Raising a lower bound one three-body moment at a time: the out-of-plane π electrons of the molecule N#COC#N with its C2–O and O–C4 bonds stretched to 1.50 Å

The molecule C₂N₂O (SMILES N#COC#N, with its heavy atoms numbered from the left), with its C2–O and O–C4 bonds stretched from 1.29 to 1.50 Å. Bond lengths in Å: N1–C2, C4–N5 1.14. We keep 6 electrons in 5 delocalized RHF/6-31G orbitals, named by their main parts, and freeze the other 28. Filled in the mean field: 1 = p(C2) + p(O) + p(C4), 2 = p(N1) + p(C2) − p(C4) − p(N5), 3 = p(N1) + p(C2) − p(O) + p(C4) + p(N5). Empty: 4 = p(N1) − p(C2) + p(C4) − p(N5), 5 = p(N1) − p(C2) + p(O) − p(C4) + p(N5).

Let a_p and b_p remove an up and a down electron from orbital p, and E_pq = a_p†a_q + b_p†b_q. Then H = Σ h_pq E_pq + ½ Σ (pq|rs) (E_pq E_rs − δ_qr E_ps) is defined by these rounded integrals, with h_pq = h_qp and (pq|rs) = (qp|rs) = (rs|pq). Any others are set to zero. That can drop small repulsion integrals, apart from their mean field, which we add to h. With that and the rounding, this H is only a model of the active space. Energies are in millihartree.
h11 = −2346, h22 = −1865, h33 = −1908, h44 = −1505, h55 = −1513, h13 = 184, h15 = −19, h24 = 129, h35 = 149
(11|11) = 564, (11|22) = 267, (11|33) = 345, (11|44) = 284, (11|55) = 310, (22|22) = 336, (22|33) = 317, (22|44) = 342, (22|55) = 338, (33|33) = 329, (33|44) = 324, (33|55) = 328, (44|44) = 359, (44|55) = 355, (55|55) = 354
(12|12) = 44, (13|13) = 104, (14|14) = 23, (15|15) = 35, (23|23) = 156, (24|24) = 86, (25|25) = 75, (34|34) = 66, (35|35) = 78, (45|45) = 198
(11|13) = −157, (11|15) = 49, (11|24) = −58, (11|35) = −91, (22|13) = 36, (22|15) = −10, (22|24) = 6, (22|35) = 11, (33|13) = −19, (33|15) = 17, (33|24) = 7, (33|35) = −2, (44|13) = 31, (44|15) = −11, (44|35) = 8, (55|13) = 15, (55|15) = −7, (55|24) = −6, (55|35) = −2
(12|14) = −14, (12|23) = 79, (12|25) = −2, (12|34) = 11, (12|45) = 90, (13|15) = −38, (13|24) = 22, (13|35) = 46, (14|23) = −10, (14|25) = 37, (14|34) = 29, (14|45) = −20, (15|24) = 32, (15|35) = 15, (23|25) = 26, (23|34) = 47, (23|45) = 169, (24|35) = 78, (25|34) = 68, (25|45) = 15, (34|45) = 41

E₀ is the lowest energy of this finite-basis H for N↑ = 3 up and N↓ = 3 down electrons. Write u_p = a_p†a_p and d_p = b_p†b_p for the occupations. ⟨H⟩ is linear in the moments, the expectation values of normal-ordered products, which make up the reduced density matrices (RDMs). As H is real, we can take the state to be real, so that a product and its adjoint have the same moment. We also average every state over exchanging up and down, so that ⟨d1⟩ = ⟨u1⟩ and so on. Minimizing ⟨H⟩ over all values of the moments that meet a chosen set of necessary conditions is a semidefinite program, and gives a lower bound (the variational 2-RDM method, or bootstrap).

The N-representability conditions that we impose are:
- Sum rules: ⟨(N↑ − 3)X⟩ = ⟨(N↓ − 3)X⟩ = 0, where X is 1, a_p†a_q or b_p†b_q.
- Products of occupations have the moments of some probability distribution over determinants. Any other moment has the box bounds ±0.5.
- The square O†O has ⟨O†O⟩ ≥ 0 for every real combination O of the operators in a chosen basis, so that their moment matrix ⟨A†B⟩ is positive semidefinite. It has a block for each way of changing N↑ and N↓, up to exchanging them: a†a (with b†b and 1), a†b, aa, ba, a†a†, a†b†, a and a†. Complete blocks give the P (pair), Q (hole pair) and G (particle–hole) conditions.

This H is small enough to diagonalize, so we do that first. To make a trial state, we take the main kets of the exact lowest state, and optimize and round their amplitudes. This trial state, which we don't normalize, gives an upper bound. In its kets, pq creates the singlet pair a_p†b_q† + a_q†b_p†, and pp creates a_p†b_p†.
ψ = 500|11 22 33⟩ − 47|11 33 44⟩ − 42|11 33 55⟩ − 41|11 22 55⟩ − 40|11 22 44⟩ + 40|11 23 45⟩ + 18|12 33 45⟩ + 17|13 22 44⟩ + 14|11 44 55⟩ + 11|13 22 55⟩ − 11|22 33 55⟩ − 8|22 33 44⟩ − 5|13 44 55⟩ − 3|11 24 35⟩ + 3|33 44 55⟩ + 2|15 24 33⟩
Its energy is U ≈ −7960.266, and its correlation energy, counted from its first ket, is 59. The orbitals hold 1.99, 1.94, 1.94, 0.07 and 0.06 electrons. By the gap we mean U minus the lower bound, and by a gain or loss a rise or fall of the lower bound.

Let T be a product that moves one or two electrons, and let Π project on a pattern of occupations of some spin orbitals that T leaves alone, its spectators. The Cauchy–Schwarz inequality gives |⟨ΠT⟩| ≤ √(⟨ΠT†T⟩⟨ΠTT†⟩), which is the condition from a 2×2 moment matrix. For T = a1†a2, say, T†T = u2(1 − u1) and TT† = u1(1 − u2). So the right side has the probabilities of the determinants that ΠT acts on and leads to, and our distribution gives both. With one spectator for a T that moves two electrons, or two for a T that moves one, the left sides for all the patterns share a single new three-body moment z: the average of T times the spectators' occupations. Each confines z to an interval, and if the intervals don't meet, the minimizer is ruled out.

We start with these operators in the basis:
Complete blocks: a†a, a†b
The bound is then −7963.38.

At each step we add one three-body moment with its inequalities. A candidate's conflict is the highest lower end of its intervals minus the lowest upper end, which is never positive in a true state. We work it out for every new moment whose patterns can all occur. Where it is positive, we shortlist the moments with the largest conflicts, the best by a cheap score that uses ψ, and a few at random. We try each candidate by solving again, and keep the best. Those that we show or work through are picked afterwards: the winner, and a random sample of the others. Choices are made before rounding, and ties or very near ties are broken arbitrarily. Gains, losses and computed bounds follow from the rounded gaps, so a very small gain or loss shows as zero. Moments, matrix entries, weights and other diagnostics are each rounded from unrounded values, so they can disagree in the last digits, or show as zero when small. Numbers are computed in floating point unless they are called proved. Proved bounds are rounded outwards, and the windows between them come from the printed numbers, as do percentages. By the minimizer we mean the optimal moments, taken near their analytic centre if they aren't unique.

Step 1. The gap is 3.11. We try 15 candidates, and show 8.
The minimizer's likeliest determinants, leaving out mirror images, have these probabilities (and in ψ): u1u2u3d1d2d3 0.94 (0.94), u1u2u4d1d3d4 0.0090 (0.0000), u1u2u5d1d3d5 0.0054 (0.0000), u1u4u5d1d4d5 0.0053 (0.0007), u1u2u5d1d2d5 0.0043 (0.0063), u1u3u4d1d3d4 0.0025 (0.0083), u1u3u5d2d3d5 0.0021 (0.0000).
(a) Take T = a1†b1†b5a5 and z = ⟨u4T⟩. The minimizer has ⟨T⟩ = −0.067 (−0.02 in ψ; coefficient 70 in ⟨H⟩, counting every term with this moment).
For u4 = 1, |z| ≤ √(0.00065 × 0.022) = 0.004.
For u4 = 0, |⟨T⟩ − z| ≤ √(0.00022 × 0.94) = 0.014, so −0.081 ≤ z ≤ −0.053.
The conflict is 0.049, and adding z gains 0.15.
(b) Take T = a3†b3†b4a4 and z = ⟨u5T⟩. The minimizer has ⟨T⟩ = −0.120 (−0.08 in ψ; coefficient 132 in ⟨H⟩).
For u5 = 1, |z| ≤ √(0.0064 × 0.0054) = 0.006.
For u5 = 0, |⟨T⟩ − z| ≤ √(0.00115 × 0.94) = 0.033, so −0.153 ≤ z ≤ −0.087.
The conflict is 0.081, and adding z gains 0.02.
Other candidates:
T | spectators | conflict | gain
a2†b2†b4a4 | u3 | 0.051 | 0.01
a2†b2†b4a4 | u5 | 0.066 | 0.01
a2†b2†b5a5 | u3 | 0.059 | 0.01
a2†b3†b4a5 | u4 | 0.032 | 0.01
a3†b3†b5a5 | u2 | 0.043 | 0.01
a2†b4†b3a3 | d1 | 0.00028 | 0.00
We keep T = a1†b1†b5a5 with spectator u4.

Step 2. The gap is 2.956. We try 14 candidates, and show 10.
(a) Take T = a1†b2†b5a4 and z = ⟨u5T⟩. The minimizer has ⟨T⟩ = −0.049 (−0.035 in ψ; coefficient 148 in ⟨H⟩).
For u5 = 1, |z| ≤ √(0.0036 × 0.00029) = 0.001.
For u5 = 0, |⟨T⟩ − z| ≤ √(0.00029 × 0.94) = 0.017, so −0.066 ≤ z ≤ −0.032.
The conflict is 0.031, and adding z gains 0.065.
(b) Take T = a2†b3†b4a5 and z = ⟨d2T⟩. The minimizer has ⟨T⟩ = −0.080 (−0.0775 in ψ; coefficient 272 in ⟨H⟩).
For d2 = 1, |z| ≤ √(0.00029 × 0.94) = 0.017.
For d2 = 0, |⟨T⟩ − z| ≤ √(0.0068 × 0.00029) = 0.001, so −0.081 ≤ z ≤ −0.079.
The conflict is 0.062, and adding z gains 0.033.
Other candidates:
T | spectators | conflict | gain
a1†b2†b4a5 | u4 | 0.043 | 0.075
a1†b2†b5a4 | d3 | 0.025 | 0.054
a1†b2†b5a4 | d4 | 0.025 | 0.074
a2†b3†b4a5 | u3 | 0.027 | 0.016
a2†b3†b5a4 | u5 | 0.045 | 0.041
a2†b3†b5a4 | d2 | 0.043 | 0.039
a2†b3†b5a4 | d4 | 0.053 | 0.049
a1†b4†b3a4 | d1 | 0.0012 | 0.003
We keep T = a1†b2†b4a5 with spectator u4.

Step 3. The gap is 2.881. We try 17 candidates, and show 9.
(a) Take T = a2†b2†b5a5 and z = ⟨u4T⟩. The minimizer has ⟨T⟩ = −0.091 (−0.082 in ψ; coefficient 150 in ⟨H⟩).
For u4 = 1, |z| ≤ √(0.0084 × 0.0053) = 0.007.
For u4 = 0, |⟨T⟩ − z| ≤ √(0.00373 × 0.94) = 0.059, so −0.150 ≤ z ≤ −0.032.
The conflict is 0.025, and adding z gains 0.001.
(b) Take T = a2†b3†b4a5 and z = ⟨d5T⟩. The minimizer has ⟨T⟩ = −0.066 (−0.077 in ψ; coefficient 272 in ⟨H⟩).
For d5 = 1, |z| ≤ √(0.0062 × 0.0000032) = 0.000.
For d5 = 0, |⟨T⟩ − z| ≤ √(0 × 0.94) = 0.000, so −0.066 ≤ z ≤ −0.066.
The conflict is 0.066, and adding z gains 0.035.
Other candidates:
T | spectators | conflict | gain
a1†a3 | u5, d1 | 0.0030 | 0.166
a1†b1†b4a4 | u2 | 0.036 | 0.099
a1†b2†b5a4 | u5 | 0.040 | 0.037
a2†b3†b4a5 | u3 | 0.023 | 0.012
a2†b3†b4a5 | u4 | 0.066 | 0.034
a2†b3†b5a4 | d2 | 0.017 | 0.006
a3†b4†b5a4 | u5 | 0.00036 | 0.000
We keep T = a1†a3 with spectators u5 and d1.

Step 4. The gap is 2.715. We try 14 candidates, and show 11.
The minimizer's likeliest determinants, leaving out mirror images, have these probabilities (and in ψ): u1u2u3d1d2d3 0.94 (0.94), u1u3u4d1d3d4 0.011 (0.0083), u1u4u5d1d4d5 0.0066 (0.0007), u1u2u4d1d2d5 0.0047 (0.0000), u1u2u5d1d3d5 0.0044 (0.0000), u1u2u5d1d2d5 0.0023 (0.0063), u1u2u4d1d3d4 0.0023 (0.0000).
(a) Take T = a2†b3†b4a5 and z = ⟨d2T⟩. The minimizer has ⟨T⟩ = −0.064 (−0.077 in ψ; coefficient 272 in ⟨H⟩).
For d2 = 1, |z| ≤ √(0.00074 × 0.94) = 0.026.
For d2 = 0, |⟨T⟩ − z| ≤ √(0.0077 × 0.00044) = 0.002, so −0.066 ≤ z ≤ −0.062.
The conflict is 0.036, and adding z gains 0.005.
(b) Take T = a3†b3†b4a4 and z = ⟨u5T⟩. The minimizer has ⟨T⟩ = −0.105 (−0.077 in ψ; coefficient 132 in ⟨H⟩).
For u5 = 1, |z| ≤ √(0.0080 × 0.0030) = 0.005.
For u5 = 0, |⟨T⟩ − z| ≤ √(0.00076 × 0.94) = 0.027, so −0.132 ≤ z ≤ −0.078.
The conflict is 0.073, and adding z gains 0.026.
Other candidates:
T | spectators | conflict | gain
a2†b2†b5a5 | u3 | 0.041 | 0.008
a2†b3†b4a5 | u3 | 0.030 | 0.004
a2†b3†b4a5 | u4 | 0.060 | 0.007
a2†b3†b4a5 | d5 | 0.062 | 0.007
a2†b3†b5a4 | d2 | 0.033 | 0.006
a2†b3†b5a4 | d4 | 0.045 | 0.009
a3†b3†b4a4 | u2 | 0.064 | 0.024
a3†b3†b5a5 | u4 | 0.041 | 0.002
a2†b5†b3a4 | u5 | 0.00035 | 0.000
We keep T = a3†b3†b4a4 with spectator u5.

Step 5. The gap is 2.689. We try 15 candidates, and show 8.
(a) Take T = a1†a5 and z = ⟨d2d3T⟩. The minimizer has ⟨T⟩ = −0.01034 (0.000 in ψ; coefficient −76 in ⟨H⟩), ⟨d2T⟩ = −0.01100 (0.000 in ψ; coefficient −40 in ⟨H⟩) and ⟨d3T⟩ = −0.00960 (0.000 in ψ; coefficient 68 in ⟨H⟩).
For d2 = 1 and d3 = 1, |z| ≤ √(0.001983 × 0.9408) = 0.04319.
For d2 = 1 and d3 = 0, |⟨d2T⟩ − z| ≤ √(0.000000000017 × 0.011) = 0.00000, so −0.01100 ≤ z ≤ −0.01100.
For d2 = 0 and d3 = 1, |⟨d3T⟩ − z| ≤ √(0.001732 × 0.01250) = 0.00465, so −0.01425 ≤ z ≤ −0.00495.
For d2 = 0 and d3 = 0, |⟨T⟩ − ⟨d2T⟩ − ⟨d3T⟩ + z| ≤ √(0.0015 × 0.000000000033) = 0.00000, so −0.01026 ≤ z ≤ −0.01026.
The conflict is 0.00074, and adding z gains 0.000.
(b) Take T = a2†b2†b5a5 and z = ⟨u3T⟩. The minimizer has ⟨T⟩ = −0.084 (−0.0816 in ψ; coefficient 150 in ⟨H⟩).
For u3 = 1, |z| ≤ √(0.00117 × 0.94) = 0.033.
For u3 = 0, |⟨T⟩ − z| ≤ √(0.0060 × 0.0095) = 0.008, so −0.092 ≤ z ≤ −0.076.
The conflict is 0.043, and adding z gains 0.007.
Other candidates:
T | spectators | conflict | gain
a1†b2†b5a4 | d3 | 0.034 | 0.096
a1†b2†b5a4 | d4 | 0.033 | 0.093
a2†b3†b4a5 | u3 | 0.033 | 0.027
a2†b3†b4a5 | d2 | 0.044 | 0.053
a2†b3†b5a4 | d2 | 0.041 | 0.028
a1†b5†b2a2 | d4 | 0.0010 | 0.002
We keep T = a1†b2†b5a4 with spectator d3.

Step 6. The gap is 2.593. We try 15 candidates, and show 10.
(a) Take T = a1†b1†b4a4 and z = ⟨u2T⟩. The minimizer has ⟨T⟩ = −0.038 (−0.015 in ψ; coefficient 46 in ⟨H⟩).
For u2 = 1, |z| ≤ √(0.000029 × 0.95) = 0.005.
For u2 = 0, |⟨T⟩ − z| ≤ √(0.00018 × 0.0057) = 0.001, so −0.039 ≤ z ≤ −0.037.
The conflict is 0.032, and adding z gains 0.195.
(b) Take T = a1†b3†b2a2 and z = ⟨u3T⟩. The minimizer has ⟨T⟩ = 0.0051 (0.0047 in ψ; coefficient 316 in ⟨H⟩).
For u3 = 1, |z| ≤ √(0.00014 × 0.0108) = 0.0012.
For u3 = 0, |⟨T⟩ − z| ≤ √(0 × 0.0016) = 0.0000, so 0.0051 ≤ z ≤ 0.0051.
The conflict is 0.0039, and adding z gains 0.116.
Other candidates:
T | spectators | conflict | gain
a2†b2†b5a5 | u3 | 0.041 | 0.051
a2†b2†b5a5 | u4 | 0.075 | 0.079
a2†b3†b4a5 | u4 | 0.034 | 0.054
a2†b3†b4a5 | d2 | 0.034 | 0.079
a2†b3†b4a5 | d5 | 0.034 | 0.079
a2†b3†b5a4 | u3 | 0.017 | 0.015
a2†b3†b5a4 | d2 | 0.028 | 0.038
a2†b3†b5a4 | d4 | 0.028 | 0.038
We keep T = a1†b1†b4a4 with spectator u2.

Step 7. The gap is 2.398. We try 15 candidates, and show 7.
The minimizer's likeliest determinants, leaving out mirror images, have these probabilities (and in ψ): u1u2u3d1d2d3 0.94 (0.94), u1u2u4d1d2d4 0.011 (0.0060), u1u3u4d1d3d4 0.010 (0.0083), u1u2u5d1d3d5 0.0074 (0.0000), u1u4u5d1d4d5 0.0052 (0.0007), u1u2u5d1d3d4 0.0035 (0.0069), u1u2u5d1d2d5 0.0021 (0.0063).
(a) Take T = a2†b2†b5a5 and z = ⟨u3T⟩. The minimizer has ⟨T⟩ = −0.092 (−0.082 in ψ; coefficient 150 in ⟨H⟩).
For u3 = 1, |z| ≤ √(0.00067 × 0.94) = 0.025.
For u3 = 0, |⟨T⟩ − z| ≤ √(0.0056 × 0.011) = 0.008, so −0.100 ≤ z ≤ −0.084.
The conflict is 0.059, and adding z gains 0.059.
(b) Take T = a2†b3†b4a5 and z = ⟨d5T⟩. The minimizer has ⟨T⟩ = −0.064 (−0.077 in ψ; coefficient 272 in ⟨H⟩).
For d5 = 1, |z| ≤ √(0.0058 × 0.0024) = 0.004.
For d5 = 0, |⟨T⟩ − z| ≤ √(0.00070 × 0.94) = 0.026, so −0.090 ≤ z ≤ −0.038.
The conflict is 0.034, and adding z gains 0.076.
Other candidates:
T | spectators | conflict | gain
a2†b2†b5a5 | u1 | 0.018 | 0.011
a2†b2†b5a5 | u4 | 0.072 | 0.069
a2†b3†b4a5 | u3 | 0.028 | 0.054
a2†b3†b5a4 | d4 | 0.016 | 0.018
a2†b4†b3a3 | d5 | 0.0017 | 0.002
We keep T = a2†b3†b4a5 with spectator d5.

Step 8. The gap is 2.322. We try 15 candidates, and show 10.
(a) Take T = a2†a4 and z = ⟨d4d5T⟩. The minimizer has ⟨T⟩ = −0.0064 (0.000 in ψ; coefficient 516 in ⟨H⟩), ⟨d4T⟩ = 0.0007 (0.0000 in ψ; coefficient 0 in ⟨H⟩) and ⟨d5T⟩ = 0.0004 (0.0000 in ψ; coefficient −24 in ⟨H⟩).
For d4 = 1 and d5 = 1, |z| ≤ √(0.0065 × 0.00060) = 0.0020.
For d4 = 1 and d5 = 0, |⟨d4T⟩ − z| ≤ √(0.0068 × 0.00562) = 0.0062, so −0.0055 ≤ z ≤ 0.0069.
For d4 = 0 and d5 = 1, |⟨d5T⟩ − z| ≤ √(0.00612 × 0.0076) = 0.0068, so −0.0064 ≤ z ≤ 0.0072.
For d4 = 0 and d5 = 0, |⟨T⟩ − ⟨d4T⟩ − ⟨d5T⟩ + z| ≤ √(0 × 0.94) = 0.0000, so 0.0075 ≤ z ≤ 0.0075.
The conflict is 0.0055, and adding z gains 0.002.
(b) Take T = a2†b2†b5a5 and z = ⟨u4T⟩. The minimizer has ⟨T⟩ = −0.091 (−0.082 in ψ; coefficient 150 in ⟨H⟩).
For u4 = 1, |z| ≤ √(0.0065 × 0.0094) = 0.008.
For u4 = 0, |⟨T⟩ − z| ≤ √(0.00309 × 0.94) = 0.054, so −0.145 ≤ z ≤ −0.037.
The conflict is 0.029, and adding z gains 0.034.
Other candidates:
T | spectators | conflict | gain
a1†a5†a4a2 | d4 | 0.00069 | 0.005
a2†b2†b4a4 | u3 | 0.014 | 0.015
a2†b2†b5a5 | u3 | 0.025 | 0.019
a1†b3†b4a4 | u2 | 0.013 | 0.002
a1†b3†b4a4 | u5 | 0.012 | 0.003
a2†b3†b5a4 | u5 | 0.0080 | 0.004
a2†b3†b5a4 | d2 | 0.0078 | 0.003
a2†b3†b5a4 | d4 | 0.0080 | 0.004
We keep T = a2†b2†b5a5 with spectator u4.

Step 9. The gap is 2.288. We try 15 candidates, and show 11.
(a) Take T = a1†b2†b4a5 and z = ⟨d5T⟩. The minimizer has ⟨T⟩ = −0.0371 (−0.031 in ψ; coefficient 128 in ⟨H⟩).
For d5 = 1, |z| ≤ √(0.00111 × 0.0051) = 0.0024.
For d5 = 0, |⟨T⟩ − z| ≤ √(0.000711 × 0.940) = 0.0259, so −0.0630 ≤ z ≤ −0.0112.
The conflict is 0.0088, and adding z gains 0.027.
(b) Take T = a2†b2†b4a4 and z = ⟨u5T⟩. The minimizer has ⟨T⟩ = −0.0989 (−0.091 in ψ; coefficient 172 in ⟨H⟩).
For u5 = 1, |z| ≤ √(0.00681 × 0.0072) = 0.0070.
For u5 = 0, |⟨T⟩ − z| ≤ √(0.006115 × 0.940) = 0.0758, so −0.1747 ≤ z ≤ −0.0231.
The conflict is 0.0161, and adding z gains 0.010.
Other candidates:
T | spectators | conflict | gain
a1†a5 | d4, d5 | 0.0089 | 0.013
a1†b2†b3a2 | d1 | 0.00023 | 0.000
a2†b3†b5a4 | u3 | 0.0084 | 0.004
a2†b3†b5a4 | u5 | 0.0092 | 0.006
a2†b3†b5a4 | d2 | 0.0091 | 0.006
a2†b3†b5a4 | d4 | 0.0092 | 0.006
a3†b3†b5a5 | u2 | 0.018 | 0.013
a3†b3†b5a5 | u4 | 0.017 | 0.013
a2†b5†b4a3 | u1 | 0.0012 | 0.001
We keep T = a1†b2†b4a5 with spectator d5.

Step 10. The gap is 2.261. We try 15 candidates, and show 9.
The minimizer's likeliest determinants, leaving out mirror images, have these probabilities (and in ψ): u1u2u3d1d2d3 0.94 (0.94), u1u2u4d1d2d4 0.0087 (0.0060), u1u3u5d1d3d5 0.0077 (0.0066), u1u2u5d1d2d5 0.0054 (0.0063), u1u3u4d1d3d4 0.0054 (0.0083), u1u2u5d1d3d4 0.0053 (0.0069), u1u4u5d1d4d5 0.0052 (0.0007).
(a) Take T = a1†b3†b2a2 and z = ⟨u5T⟩. The minimizer has ⟨T⟩ = 0.0059 (0.0047 in ψ; coefficient 316 in ⟨H⟩).
For u5 = 1, |z| ≤ √(0 × 0.0081) = 0.0000.
For u5 = 0, |⟨T⟩ − z| ≤ √(0.00056 × 0.0054) = 0.0017, so 0.0042 ≤ z ≤ 0.0076.
The conflict is 0.0042, and adding z gains 0.099.
(b) Take T = a3†b3†b5a5 and z = ⟨u2T⟩. The minimizer has ⟨T⟩ = −0.0957 (−0.079 in ψ; coefficient 156 in ⟨H⟩).
For u2 = 1, |z| ≤ √(0.005395 × 0.939) = 0.0712.
For u2 = 0, |⟨T⟩ − z| ≤ √(0.00521 × 0.0054) = 0.0053, so −0.1010 ≤ z ≤ −0.0904.
The conflict is 0.0192, and adding z gains 0.017.
Other candidates:
T | spectators | conflict | gain
a1†a5 | d1, d2 | 0.010 | 0.004
a1†a5 | d4, d5 | 0.0090 | 0.018
a2†a4 | d4, d5 | 0.0077 | 0.001
a3†b3†b5a5 | u4 | 0.019 | 0.017
a4†b4†b5a5 | u2 | 0.00037 | 0.006
a2†b5†b4a3 | d1 | 0.0036 | 0.007
a2†b5†b4a3 | d3 | 0.0034 | 0.009
We keep T = a1†b3†b2a2 with spectator u5.

Step 11. The gap is 2.162. We try 13 candidates, and show 8.
(a) Take T = a2†b3†b5a4 and z = ⟨u3T⟩. The minimizer has ⟨T⟩ = −0.0841 (−0.0832 in ψ; coefficient 312 in ⟨H⟩).
For u3 = 1, |z| ≤ √(0.005072 × 0.941) = 0.0691.
For u3 = 0, |⟨T⟩ − z| ≤ √(0.00505 × 0.0054) = 0.0052, so −0.0893 ≤ z ≤ −0.0789.
The conflict is 0.0098, and adding z gains 0.006.
(b) Take T = a2†b3†b5a4 and z = ⟨d2T⟩. The minimizer has ⟨T⟩ = −0.0841 (−0.0832 in ψ; coefficient 312 in ⟨H⟩).
For d2 = 1, |z| ≤ √(0.004727 × 0.940) = 0.0667.
For d2 = 0, |⟨T⟩ − z| ≤ √(0.00539 × 0.0062) = 0.0058, so −0.0899 ≤ z ≤ −0.0783.
The conflict is 0.0116, and adding z gains 0.010.
Other candidates:
T | spectators | conflict | gain
a1†a5 | d1, d2 | 0.011 | 0.007
a2†a4 | d4, d5 | 0.0076 | 0.002
a1†b1†b4a4 | u5 | 0.012 | 0.035
a2†b2†b4a4 | u5 | 0.011 | 0.005
a3†b3†b5a5 | u4 | 0.013 | 0.009
a1†b5†b2a4 | d4 | 0.00065 | 0.005
We keep T = a1†b1†b4a4 with spectator u5.

Step 12. The gap is 2.127. We try 15 candidates, and show 7.
(a) Take T = a1†b1†b4a2 and z = ⟨u4T⟩. The minimizer has ⟨T⟩ = 0.00212 (0.0000 in ψ; coefficient −56 in ⟨H⟩).
For u4 = 1, |z| ≤ √(0.000360 × 0.00587) = 0.00145.
For u4 = 0, |⟨T⟩ − z| ≤ √(0 × 0.0064) = 0.00000, so 0.00212 ≤ z ≤ 0.00212.
The conflict is 0.00067, and adding z gains 0.003.
(b) Take T = a2†b5†b4a3 and z = ⟨d3T⟩. The minimizer has ⟨T⟩ = −0.0119 (−0.0139 in ψ; coefficient 676 in ⟨H⟩).
For d3 = 1, |z| ≤ √(0.0067 × 0.00374) = 0.0050.
For d3 = 0, |⟨T⟩ − z| ≤ √(0.00374 × 0.0046) = 0.0041, so −0.0160 ≤ z ≤ −0.0078.
The conflict is 0.0028, and adding z gains 0.007.
Other candidates:
T | spectators | conflict | gain
a1†a5 | d4, d5 | 0.010 | 0.025
a2†b2†b4a4 | u3 | 0.015 | 0.011
a2†b2†b4a4 | u5 | 0.018 | 0.016
a2†b3†b5a4 | d2 | 0.0044 | 0.002
a3†b3†b5a5 | u2 | 0.020 | 0.019
We keep T = a1†a5 with spectators d4 and d5.

Step 13. The gap is 2.102. We try 16 candidates, and show 9.
The minimizer's likeliest determinants, leaving out mirror images, have these probabilities (and in ψ): u1u2u3d1d2d3 0.94 (0.94), u1u2u4d1d2d4 0.0076 (0.0060), u1u3u5d1d3d5 0.0066 (0.0066), u1u2u5d1d3d4 0.0057 (0.0069), u1u4u5d1d4d5 0.0057 (0.0007), u1u3u4d1d3d4 0.0051 (0.0083), u1u2u5d1d2d5 0.0045 (0.0063).
(a) Take T = a1†b2†b5a4 and z = ⟨d4T⟩. The minimizer has ⟨T⟩ = −0.0451 (−0.035 in ψ; coefficient 148 in ⟨H⟩).
For d4 = 1, |z| ≤ √(0.00080 × 0.0058) = 0.0022.
For d4 = 0, |⟨T⟩ − z| ≤ √(0.001509 × 0.939) = 0.0376, so −0.0827 ≤ z ≤ −0.0075.
The conflict is 0.0053, and adding z gains 0.040.
(b) Take T = a2†b5†b4a3 and z = ⟨u5T⟩. The minimizer has ⟨T⟩ = −0.0120 (−0.0139 in ψ; coefficient 676 in ⟨H⟩).
For u5 = 1, |z| ≤ √(0.0052 × 0.00451) = 0.0048.
For u5 = 0, |⟨T⟩ − z| ≤ √(0.0051 × 0.00367) = 0.0043, so −0.0163 ≤ z ≤ −0.0077.
The conflict is 0.0029, and adding z gains 0.007.
Other candidates:
T | spectators | conflict | gain
a1†a3 | d1, d5 | 0.00023 | 0.008
a1†a2†a5a4 | d2 | 0.0069 | 0.002
a2†b2†b4a4 | u3 | 0.015 | 0.011
a2†b2†b4a4 | u5 | 0.019 | 0.017
a3†b3†b5a5 | u4 | 0.021 | 0.022
a2†b5†b4a3 | u4 | 0.0028 | 0.007
a2†b5†b4a3 | d2 | 0.0028 | 0.007
We keep T = a1†b2†b5a4 with spectator d4.

Step 14. The gap is 2.062. We try 15 candidates, and show 10.
(a) Take T = a2†a5†a4a3 and z = ⟨d5T⟩. The minimizer has ⟨T⟩ = −0.0144 (−0.0149 in ψ; coefficient 364 in ⟨H⟩).
For d5 = 1, |z| ≤ √(0.0078 × 0.00303) = 0.0049.
For d5 = 0, |⟨T⟩ − z| ≤ √(0.00313 × 0.0065) = 0.0045, so −0.0189 ≤ z ≤ −0.0099.
The conflict is 0.0050, and adding z gains 0.066.
(b) Take T = a2†b2†b4a4 and z = ⟨u3T⟩. The minimizer has ⟨T⟩ = −0.093 (−0.0908 in ψ; coefficient 172 in ⟨H⟩).
For u3 = 1, |z| ≤ √(0.00369 × 0.94) = 0.059.
For u3 = 0, |⟨T⟩ − z| ≤ √(0.0070 × 0.0030) = 0.005, so −0.098 ≤ z ≤ −0.088.
The conflict is 0.029, and adding z gains 0.031.
Other candidates:
T | spectators | conflict | gain
a1†a5 | d1, d4 | 0.0017 | 0.000
a2†a4 | d4, d5 | 0.0072 | 0.002
a1†a2†a5a4 | d2 | 0.0070 | 0.001
a3†b3†b5a5 | u4 | 0.033 | 0.035
a1†b4†b2a5 | d1 | 0.00049 | 0.001
a2†b5†b4a3 | u1 | 0.0046 | 0.014
a2†b5†b4a3 | u4 | 0.0048 | 0.015
a2†b5†b4a3 | u5 | 0.0048 | 0.015
We keep T = a2†a5†a4a3 with spectator d5.

With 14 three-body moments, the bound is −7962.262 and the gap is 1.996. We stop here to keep the program small. This is what each of the earlier moments is now worth:
T | spectators | gain when added | loss if removed now
a1†b1†b5a5 | u4 | 0.15 | 0.539
a1†b2†b4a5 | u4 | 0.075 | 0.005
a1†a3 | u5, d1 | 0.166 | 0.206
a3†b3†b4a4 | u5 | 0.026 | 0.043
a1†b2†b5a4 | d3 | 0.096 | 0.000
a1†b1†b4a4 | u2 | 0.195 | 0.000
a2†b3†b4a5 | d5 | 0.076 | 0.080
a2†b2†b5a5 | u4 | 0.034 | 0.113
a1†b2†b4a5 | d5 | 0.027 | 0.000
a1†b3†b2a2 | u5 | 0.099 | 0.157
a1†b1†b4a4 | u5 | 0.035 | 0.064
a1†a5 | d4, d5 | 0.025 | 0.024
a1†b2†b5a4 | d4 | 0.040 | 0.072
For comparison, complete P, Q and G conditions with our distribution over determinants but none of these inequalities would leave a gap of 0.306. Adding the T1 and T2 conditions as well, ⟨O†O + OO†⟩ ≥ 0 for every cubic O, would leave 0.102.

The sum-of-squares certificate for the conditions that we chose, rounded to rational numbers and verified in exact arithmetic, proves E₀ ≥ −7962.262.

With the trial state, we have proved −7962.262 ≤ E₀ ≤ −7960.266, a window of 1.996, or 3.4% of ψ's correlation energy. Our earlier diagonalization gave E₀ ≈ −7960.369, so the lower bound is off by 1.893 and the upper by 0.103.